H₄³⁺ as a flat trigonal pyramid: a two-sided bound from Temple's inequality, with the next level bounded by Sturmians

An electron moves around these fixed nuclei, with positions (x, y, z) in bohr:
  1: charge 1 at (0, 0, 0.3)
  2: charge 1 at (0.92, 0, −0.1)
  3: charge 1 at (−0.46, 0.8, −0.1)
  4: charge 1 at (−0.46, −0.8, −0.1)
E is the ground-state energy. In atomic units, without the constant repulsion between the nuclei, H = −∇²/2 + V, where V is the sum over the nuclei of −(charge)/(distance from the nucleus). Write Δ for ∇².
A variational calculation with many Gaussians gives E ≈ −3.1990 (computed). It guides the search, but the proof does not rely on it. The task is to bound E from both sides, without a basis set. Proved bounds are rounded outwards at each step, and the window comes from the printed bounds.

Let E₁ be the next level among states that are even in y, as the lowest one is. On these states (H − E)(H − E₁) ≥ 0, as no level lies between. For a trial state with mean ⟨H⟩ < E₁ and variance σ² = ⟨H²⟩ − ⟨H⟩², that gives
  ⟨H⟩ − σ²/(E₁ − ⟨H⟩) ≤ E ≤ ⟨H⟩ (Temple's inequality).
E₁ may be replaced by a proved lower bound that is still above ⟨H⟩, but not by a variational estimate, which is too high. So first bound E₁ from below.

Let T = (k² − ∇²)/2. By the Birman–Schwinger principle, H has as many levels below −k²/2 as −kT⁻¹V has eigenvalues above k. For one nucleus of charge Z, that operator's eigenvalues are Z/n, and its eigenfunctions are the Sturmians of shell n, which are hydrogen-like orbitals that all have the exponent k. Keep the shells n ≤ N on each nucleus, and raise its other eigenvalues to Z/(N + 1). In the inner product ⟨f|T|g⟩, that gives
  −kT⁻¹V ≤ C + F,
where the number C is the sum of Z/(N + 1) over the nuclei, and F is the sum of Z(1/n − 1/(N + 1)) times the projection on each shell that is kept. F has finite rank, so its eigenvalues are those of a small matrix of the Sturmians' overlaps. These are polynomials times exponentials, such as (1 + kR) exp(−kR) for two 1s Sturmians a distance R apart. If C plus F's second largest eigenvalue on these states is at most k, then E₁ ≥ −k²/2. Each step tries one more shell on each group of nuclei, up to N = 3, and keeps the best if it gains enough. Here are the smallest such k, rounded up, as shells are added, where N is listed for the groups of nuclei {1} and {2, 3, 4}:
  N | size of the matrix | C | k | F's two largest eigenvalues | −k²/2, rounded down
  1, 1 | 3 | 2.000 | 2.46 | 0.807, 0.451 | −3.03
  2, 1 | 6 | 1.833 | 2.36 | 0.978, 0.519 | −2.79
  1, 2 | 10 | 1.500 | 2.12 | 1.260, 0.619 | −2.25 (kept)
  2, 2 | 13 | 1.333 | 2.05 | 1.452, 0.707 | −2.11
  1, 3 | 25 | 1.250 | 2.03 | 1.536, 0.780 | −2.07 (kept)
  2, 3 | 28 | 1.083 | 1.98 | 1.722, 0.889 | −1.97 (kept)
One more step, not shown, raises the bound by less than 5% of its distance from the computed E, so it is not kept. At k = 1.98, the condition was verified in interval arithmetic, which proves E₁ ≥ −1.97.

Terms that are alike share a coefficient, and are written as sums:
  Σ is over all the nuclei
  Σ_A is over nucleus 1
  Σ_B is over nuclei 2, 3 and 4
  Σ_K is over the pairs (1, 2), (1, 3) and (1, 4), 1.0 apart
Inside a sum, a is the electron's distance from the first nucleus and b from the second. So |∇a| = 1 and Δa = 2/a, and c = ∇a·∇b is the cosine of the angle between the directions to the two nuclei. Also r² = x² + y² + z².

Now take ψ = P, with P a combination of Slater-like functions, so that Hψ = VP − ΔP/2. The variance is the mean square of Hψ/ψ − ⟨H⟩, the deviation of the local energy. The tables of regions show where that is large, but do not steer the search. Each round scans a fixed list of functions, with exponents and constants sized from the variational calculation, skipping any that are nearly combinations of those in use. Of the candidates that do not raise ⟨H⟩ too far, it keeps the one that gives the least σ². The others shown are sampled afterwards, favouring a low σ² or ⟨H⟩ but leaving out near-ties with the one kept. These rounds are only computed, and the last state is then treated rigorously.

Using the computed E, draw an exponent at random near 0.9√(−2E), and round it. Start with equal orbitals on all the nuclei, P = Σ(exp(−2.3a)).
Then ⟨H⟩ ≈ −3.02 and σ² ≈ 3.2. Temple's correction is about 3.2/1.1 ≈ 2.9.

Round 1. The variance comes from these regions:
  region | probability | share of σ² | mean deviation there
  within 0.3 of nucleus 1 | 4% | 13% | 1.3
  within 0.3 of nucleus 2, 3 or 4 | 9% | 72% | 3
  elsewhere | 87% | 15% | −0.4
Some of the candidates have these Laplacians:
  f = Σ_K(exp(−1.15a − 1.15b)), Δf = Σ_K((−2.3/a − 2.3/b + 2.645(1 + c)) exp(−1.15a − 1.15b)).
  f = Σ_K((a² − b²) exp(−6a)), Δf = Σ_K((−36a + 12b²/a + 36a² − 36b² + 24bc) exp(−6a)).
  f = Σ_B(a² exp(−2.3a)), Δf = Σ_B((6 − 13.8a + 5.29a²) exp(−2.3a)).
  f = exp(−2.3√(0.5 + r²)), Δf = (5.29r²/(0.5 + r²) + 2.3r²/((0.5 + r²)√(0.5 + r²)) − 6.9/√(0.5 + r²)) exp(−2.3√(0.5 + r²)).
  f = Σ_K((a + b) exp(−1.15a − 1.15b)), Δf = Σ_K((2/a − 2.3(a + b)/a + 2/b − 2.3(a + b)/b − 4.6(1 + c) + 2.645(1 + c)(a + b)) exp(−1.15a − 1.15b)).
With the coefficients that minimize σ² for each of the 66 candidates, the results include:
  function | its coefficient | ⟨H⟩ | σ²
  Σ_K(exp(−1.15a − 1.15b)) | 25 | −3.181 | 0.117
  Σ_K((a² − b²) exp(−6a)) | 0.080 | −3.017 | 2.81
  Σ_B(a² exp(−2.3a)) | 1.6 | −2.895 | 0.722
  exp(−2.3√(0.5 + r²)) | 9.0 | −3.186 | 0.176
  Σ_K((a + b) exp(−1.15a − 1.15b)) | 1.5 | −3.119 | 0.247
Keep Σ_K(exp(−1.15a − 1.15b)). Rounded, P = Σ(exp(−2.3a)) + 30 Σ_K(exp(−1.15a − 1.15b)).
Then ⟨H⟩ ≈ −3.180 and σ² ≈ 0.12. Temple's correction is about 0.12/1.2 ≈ 0.10.

Round 2. The variance comes from these regions:
  region | probability | share of σ² | mean deviation there
  within 0.3 of nucleus 1 | 6% | 55% | 0.8
  within 0.3 of nucleus 2, 3 or 4 | 5% | 4% | −0.05
  elsewhere | 89% | 41% | −0.05
Some of the candidates have these Laplacians:
  f = Σ_K(exp(−2.3a)/(3 + b)), Δf = Σ_K((−4.6/(a(3 + b)) + 5.29/(3 + b) − 2/(b(3 + b)²) + 4.6c/(3 + b)² + 2/(3 + b)³) exp(−2.3a)).
  f = z² exp(−2.3√(0.5 + r²))/(0.5 + r²), Δf = (2/(0.5 + r²) − 16.1z²/((0.5 + r²)√(0.5 + r²)) − 14z²/(0.5 + r²)² + 5.29r²z²/(0.5 + r²)² + 11.5r²z²/((0.5 + r²)²√(0.5 + r²)) + 8r²z²/(0.5 + r²)³) exp(−2.3√(0.5 + r²)).
  f = exp(−2.3√(2 + r²)), Δf = (5.29r²/(2 + r²) + 2.3r²/((2 + r²)√(2 + r²)) − 6.9/√(2 + r²)) exp(−2.3√(2 + r²)).
With the coefficients that minimize σ² for each of the 65 candidates, the results include:
  function | its coefficient | ⟨H⟩ | σ²
  Σ_K(exp(−2.3a)/(3 + b)) | −4.9 | −3.1900 | 0.0535
  z² exp(−2.3√(0.5 + r²))/(0.5 + r²) | 14 | −3.1832 | 0.0979
  Σ_K((a + b) exp(−1.15a − 1.15b)) | 1.6 | −3.1913 | 0.0254
  exp(−2.3√(2 + r²)) | 37 | −3.1966 | 0.00978
Keep exp(−2.3√(2 + r²)). Rounded, P = Σ(exp(−2.3a)) + 5 Σ_K(exp(−1.15a − 1.15b)) + 37 exp(−2.3√(2 + r²)).
Then ⟨H⟩ ≈ −3.1968 and σ² ≈ 0.0099. Temple's correction is about 0.0099/1.2 ≈ 0.0083.

Round 3. The variance comes from these regions:
  region | probability | share of σ² | mean deviation there
  within 0.3 of nucleus 1 | 5% | 17% | 0.08
  within 0.3 of nucleus 2, 3 or 4 | 5% | 12% | −0.12
  in between | 90% | 68% | within ±0.005
  over 2 from every nucleus | under 0.5% | 3% | 0.24
Some of the candidates have these Laplacians:
  f = r² exp(−2.3√(2 + r²)), Δf = (6 + 5.29r⁴/(2 + r²) + 2.3r⁴/((2 + r²)√(2 + r²)) − 16.1r²/√(2 + r²)) exp(−2.3√(2 + r²)).
  f = Σ_K((a − b) exp(−2.3a)), Δf = Σ_K((2/a − 4.6(a − b)/a − 2/b + 4.6(c − 1) + 5.29(a − b)) exp(−2.3a)).
  f = Σ_K(a exp(−2.3b)), Δf = Σ_K((2/a − 4.6a/b + 5.29a − 4.6c) exp(−2.3b)).
  f = Σ_B(a³ exp(−2.3a)), Δf = Σ_B((12a − 18.4a² + 5.29a³) exp(−2.3a)).
  f = Σ_K((a + b)² exp(−1.15a − 1.15b)), Δf = Σ_K((4(a + b)/a − 2.3(a + b)²/a + 4(a + b)/b − 2.3(a + b)²/b + 4(1 + c) − 9.2(1 + c)(a + b) + 2.645(1 + c)(a + b)²) exp(−1.15a − 1.15b)).
  f = r² exp(−2.3√(0.5 + r²)), Δf = (6 + 5.29r⁴/(0.5 + r²) + 2.3r⁴/((0.5 + r²)√(0.5 + r²)) − 16.1r²/√(0.5 + r²)) exp(−2.3√(0.5 + r²)).
With the coefficients that minimize σ² for each of the 64 candidates, the results include:
  function | its coefficient | ⟨H⟩ | σ²
  Σ_B(a² exp(−2.3a)) | −0.47 | −3.1982 | 0.00445
  r² exp(−2.3√(2 + r²)) | −2.9 | −3.1983 | 0.00532
  Σ_K((a − b) exp(−2.3a)) | 0.065 | −3.1972 | 0.00823
  Σ_K(a exp(−2.3b)) | no gain (meaning under about 1%)
  Σ_B(a³ exp(−2.3a)) | −0.18 | −3.1981 | 0.00597
  Σ_K((a + b)² exp(−1.15a − 1.15b)) | −0.13 | −3.1983 | 0.00534
  r² exp(−2.3√(0.5 + r²)) | −1.3 | −3.1983 | 0.00580
Keep Σ_B(a² exp(−2.3a)). Rounded, P = Σ(exp(−2.3a)) + 4.5 Σ_K(exp(−1.15a − 1.15b)) + 45 exp(−2.3√(2 + r²)) − 0.5 Σ_B(a² exp(−2.3a)).
Then ⟨H⟩ ≈ −3.1981 and σ² ≈ 0.0045. Temple's correction is about 0.0045/1.2 ≈ 0.0038.

Round 4. The variance comes from these regions:
  region | probability | share of σ² | mean deviation there
  within 0.3 of nucleus 1 | 5% | 10% | −0.01
  within 0.3 of nucleus 2, 3 or 4 | 5% | 9% | −0.02
  in between | 90% | 76% | within ±0.005
  over 2 from every nucleus | under 0.5% | 5% | −0.13
Some of the candidates have these Laplacians:
  f = Σ_B(a exp(−2.3a)), Δf = Σ_B((2/a − 9.2 + 5.29a) exp(−2.3a)).
  f = z² exp(−4√(0.5 + r²)), Δf = (2 + 16r²z²/(0.5 + r²) + 4r²z²/((0.5 + r²)√(0.5 + r²)) − 28z²/√(0.5 + r²)) exp(−4√(0.5 + r²)).
  f = Σ_K(exp(−1.15a − 1.15b)/(a + b)), Δf = Σ_K((−2.3/(a(a + b)) − 2.3/(b(a + b)) + 2.645(1 + c)/(a + b) − 2/(a(a + b)²) − 2/(b(a + b)²) + 4.6(1 + c)/(a + b)² + 4(1 + c)/(a + b)³) exp(−1.15a − 1.15b)).
  f = z² exp(−2.3√(2 + r²))/(2 + r²), Δf = (2/(2 + r²) − 16.1z²/((2 + r²)√(2 + r²)) − 14z²/(2 + r²)² + 5.29r²z²/(2 + r²)² + 11.5r²z²/((2 + r²)²√(2 + r²)) + 8r²z²/(2 + r²)³) exp(−2.3√(2 + r²)).
  f = Σ_K(exp(−2.3a)/(1 + b)), Δf = Σ_K((−4.6/(a(1 + b)) + 5.29/(1 + b) − 2/(b(1 + b)²) + 4.6c/(1 + b)² + 2/(1 + b)³) exp(−2.3a)).
With the coefficients that minimize σ² for each of the 63 candidates, the results include:
  function | its coefficient | ⟨H⟩ | σ²
  Σ_B(a exp(−2.3a)) | 0.13 | −3.19830 | 0.00415
  z² exp(−4√(0.5 + r²)) | −3.5 | −3.19831 | 0.00417
  Σ_K(exp(−1.15a − 1.15b)/(a + b)) | −0.44 | −3.19818 | 0.00358
  z² exp(−2.3√(2 + r²))/(2 + r²) | −12 | −3.19866 | 0.00298
  Σ_K(exp(−2.3a)/(1 + b)) | −0.081 | −3.19823 | 0.00431
Keep z² exp(−2.3√(2 + r²))/(2 + r²). Rounded, P = Σ(exp(−2.3a)) + 4 Σ_K(exp(−1.15a − 1.15b)) + 45 exp(−2.3√(2 + r²)) − 0.4 Σ_B(a² exp(−2.3a)) − 12z² exp(−2.3√(2 + r²))/(2 + r²).
Then ⟨H⟩ ≈ −3.1987 and σ² ≈ 0.0030. Temple's correction is about 0.0030/1.2 ≈ 0.0025.

Round 5. The variance comes from these regions:
  region | probability | share of σ² | mean deviation there
  within 0.3 of nucleus 1 | 5% | 14% | −0.05
  within 0.3 of nucleus 2, 3 or 4 | 5% | 17% | −0.02
  in between | 90% | 65% | 0.004
  over 2 from every nucleus | under 0.5% | 4% | −0.12
Some of the candidates have these Laplacians:
  f = Σ_A(a² exp(−2.3a)), Δf = Σ_A((6 − 13.8a + 5.29a²) exp(−2.3a)).
  f = Σ_K(exp(−2a − 2b)), Δf = Σ_K((−4/a − 4/b + 8 + 8c) exp(−2a − 2b)).
  f = Σ_K(exp(−3a − 3b)), Δf = Σ_K((−6/a − 6/b + 18 + 18c) exp(−3a − 3b)).
  f = Σ_K((b² − a²) exp(−4b)), Δf = Σ_K((8a²/b − 24b − 16a² + 16ac + 16b²) exp(−4b)).
With the coefficients that minimize σ² for each of the 62 candidates, the results include:
  function | its coefficient | ⟨H⟩ | σ²
  Σ_A(a² exp(−2.3a)) | −0.29 | −3.19874 | 0.00279
  Σ_K(exp(−2a − 2b)) | −0.66 | −3.19856 | 0.00273
  Σ_K(exp(−3a − 3b)) | −0.99 | −3.19861 | 0.00253
  Σ_K((b² − a²) exp(−4b)) | 0.062 | −3.19868 | 0.00260
Keep Σ_K(exp(−3a − 3b)). Rounded, P = Σ(exp(−2.3a)) + 4.5 Σ_K(exp(−1.15a − 1.15b)) + 40 exp(−2.3√(2 + r²)) − 0.34 Σ_B(a² exp(−2.3a)) − 10z² exp(−2.3√(2 + r²))/(2 + r²) − Σ_K(exp(−3a − 3b)).
Then ⟨H⟩ ≈ −3.1986 and σ² ≈ 0.0025. Temple's correction is about 0.0025/1.2 ≈ 0.0021.
One more round still finds a gain, but only five rounds were planned, so stop here.

For the last state kept, integration with interval arithmetic on boxes, with separate bounds at the nuclei and far away, gives −3.19878 ≤ ⟨H⟩ ≤ −3.19843 and σ² ≤ 0.00256. Temple's correction is at most 0.00256/1.22 ≤ 0.00210, which proves −3.20088 ≤ E ≤ −3.19843, a window of 0.0025.